Effective mass along ∇x from the ground state's density, in a simple cubic lattice with space group P4̄3m

In the infinite continuum, H = −∇² + (∇²√ρ)/√ρ has ground state √ρ, where

ρ = 1 − 0.15 C₁ + 0.9 C₂ − 0.15 C₃
C₁ = cos x + cos y + cos z
C₂ = sin x sin y sin z
C₃ = cos 2x + cos 2y + cos 2z

For small k along ∇x the lowest band is φ|k|². Bound φ = m/m*, which is also a mean-field condensate's superfluid fraction at this density.

Bounds are rounded outwards (lower ones down, upper ones up). Percentages come from the printed numbers.

For periodic u, the state √ρ exp(iκ(x + u)) has energy κ²J, where J = ⟨ρ|∇(x + u)|²⟩ is a mean over the cell. The best u is exact to order κ², so φ = min J. Subdividing the cell proves 0.09 ≤ ρ ≤ 2.38, so φ ≥ 0.09. By Cauchy–Schwarz, any conserved current also gives a lower bound. A uniform one gives φ ≥ 1/⟨1/ρ⟩ ≥ 0.83, and straight streamlines (Leggett) the mean of each line's harmonic mean, φ ≥ 0.88. At fixed x, ρ averages to 1 − 0.15 cos x − 0.15 cos 2x, so the best u(x) gives the harmonic mean of that, φ ≤ 0.975.

Any u has a residual r = ∇·ρ∇(x + u), and correcting it would lower J by exactly ⟨r (−∇·ρ∇)⁻¹ r⟩. Replacing ρ there by its extremes puts the minimum between J − R/0.09 and J − R/2.38, where R = ⟨r (−∇²)⁻¹ r⟩. These 15 waves are needed, with −∇²f = tf:

wave | t | mean square
f₁ = sin x | 1 | 1/2
f₂ = cos x sin y sin z | 3 | 1/8
f₃ = sin 2x | 4 | 1/2
f₄ = sin x cos y + sin x cos z | 2 | 1/2
f₅ = sin y sin z | 2 | 1/4
f₆ = sin 2x cos y + sin 2x cos z | 5 | 1/2
f₇ = sin x cos 2y + sin x cos 2z | 5 | 1/2
f₈ = cos 2x sin y sin z | 6 | 1/8
f₉ = cos x sin 2y sin z + cos x sin y sin 2z | 6 | 1/4
f₁₀ = sin 2x cos 2y + sin 2x cos 2z | 8 | 1/2
f₁₁ = sin 3x | 9 | 1/2
f₁₂ = cos 3x sin y sin z | 11 | 1/8
f₁₃ = cos x sin 3y sin z + cos x sin y sin 3z | 11 | 1/4
f₁₄ = sin 2x cos 2y cos 2z | 12 | 1/8
f₁₅ = sin 4x | 16 | 1/2

∇x·∇C₁ = −f₁, ∇x·∇C₂ = f₂ and ∇x·∇C₃ = −2 f₃. So u = 0 has r = 0.15 f₁ + 0.9 f₂ + 0.3 f₃ and R = 0.15²×(1/2)/1 + 0.9²×(1/8)/3 + 0.3²×(1/2)/4 ≈ 0.05625, giving 0.375 ≤ φ ≤ 0.977, which gains nothing from below. Next vary u in f₁, f₂ and f₃.

−∇·(C₁∇f₁) = f₃ + f₄
−∇·(C₂∇f₁) = −f₈
−∇·(C₃∇f₁) = (1/2) f₁ + f₇ + (3/2) f₁₁
−∇·(C₁∇f₂) = f₅ + 2 f₈ + 2 f₉
−∇·(C₂∇f₂) = (1/4) f₃ − (1/2) f₁₀ + (3/4) f₁₄
−∇·(C₃∇f₂) = −(1/2) f₂ + (5/2) f₁₂ + (5/2) f₁₃
−∇·(C₁∇f₃) = f₁ + 4 f₆ + 3 f₁₁
−∇·(C₂∇f₃) = f₂ − 3 f₁₂
−∇·(C₃∇f₃) = 4 f₁₀ + 4 f₁₅

With coefficients c₁, c₂ and c₃, J = 1 − 0.15 c₁ − 0.225 c₂ − 0.3 c₃ + 0.4625 c₁² − 0.15 c₁c₃ + 0.384375 c₂² + 0.225 c₂c₃ + 2 c₃². Near its minimum, u = 0.17 f₁ + 0.27 f₂ + 0.07 f₃ has J ≈ 0.9464 and
r = 0.00325 f₁ + 0.00675 f₂ − 0.01525 f₃ + 0.0255 f₄ + 0.0405 f₅ + 0.042 f₆ + 0.0255 f₇ + 0.234 f₈ + 0.081 f₉ + 0.1635 f₁₀ + 0.06975 f₁₁ + 0.29025 f₁₂ + 0.10125 f₁₃ − 0.18225 f₁₄ + 0.042 f₁₅.
Then R ≈ 0.00559 (its largest parts being 30% from f₁₀, 20% from f₈ and 17% from f₁₂), so 0.884 ≤ φ ≤ 0.945. The best u has the symmetry of ∇x·∇ρ, and all such waves up to a cutoff give:

symmetrized waves in u | J ≤ | φ ≥ | φ ≤ | width/(1 − φ) | time
6 with t ≤ 4 | 0.946 | 0.886 | 0.944 | 97% | 2 ms
15 with t ≤ 8 | 0.943 | 0.924 | 0.942 | 30% | 1 ms
38 with t ≤ 14 | 0.9409 | 0.9367 | 0.9407 | 6.7% | 1 ms
86 with t ≤ 26 | 0.94048 | 0.94002 | 0.94047 | 0.76% | 4 ms
193 with t ≤ 46 | 0.940432 | 0.940383 | 0.940430 | 0.079% | 8 ms
427 with t ≤ 81 | 0.9404260 | 0.9404232 | 0.9404259 | 0.0045% | 14 ms
571 with t ≤ 99 | 0.94042573 | 0.94042489 | 0.94042569 | 0.0013% | 21 ms

So 1.06334823 ≤ m*/m ≤ 1.06334915. Second order in ρ − 1 gives 1 − 0.05625, which is provably too high, by about 5.6% of 1 − φ.

Changing the modulation gives:

ρ | second order | certified φ
1 − 0.075 C₁ + 0.45 C₂ − 0.075 C₃ | 0.9859 | [0.9859, 0.9860]
1 + 0.075 C₁ − 0.45 C₂ + 0.075 C₃ | 0.9859 | [0.9849, 0.9850]
1 + 0.9 C₂ − 0.15 C₃ | 0.9550 | [0.9575, 0.9576]
1 − 0.15 C₁ − 0.15 C₃ | 0.9775 | [0.9732, 0.9733]
1 − 0.15 C₁ + 0.9 C₂ | 0.9550 | [0.9501, 0.9502]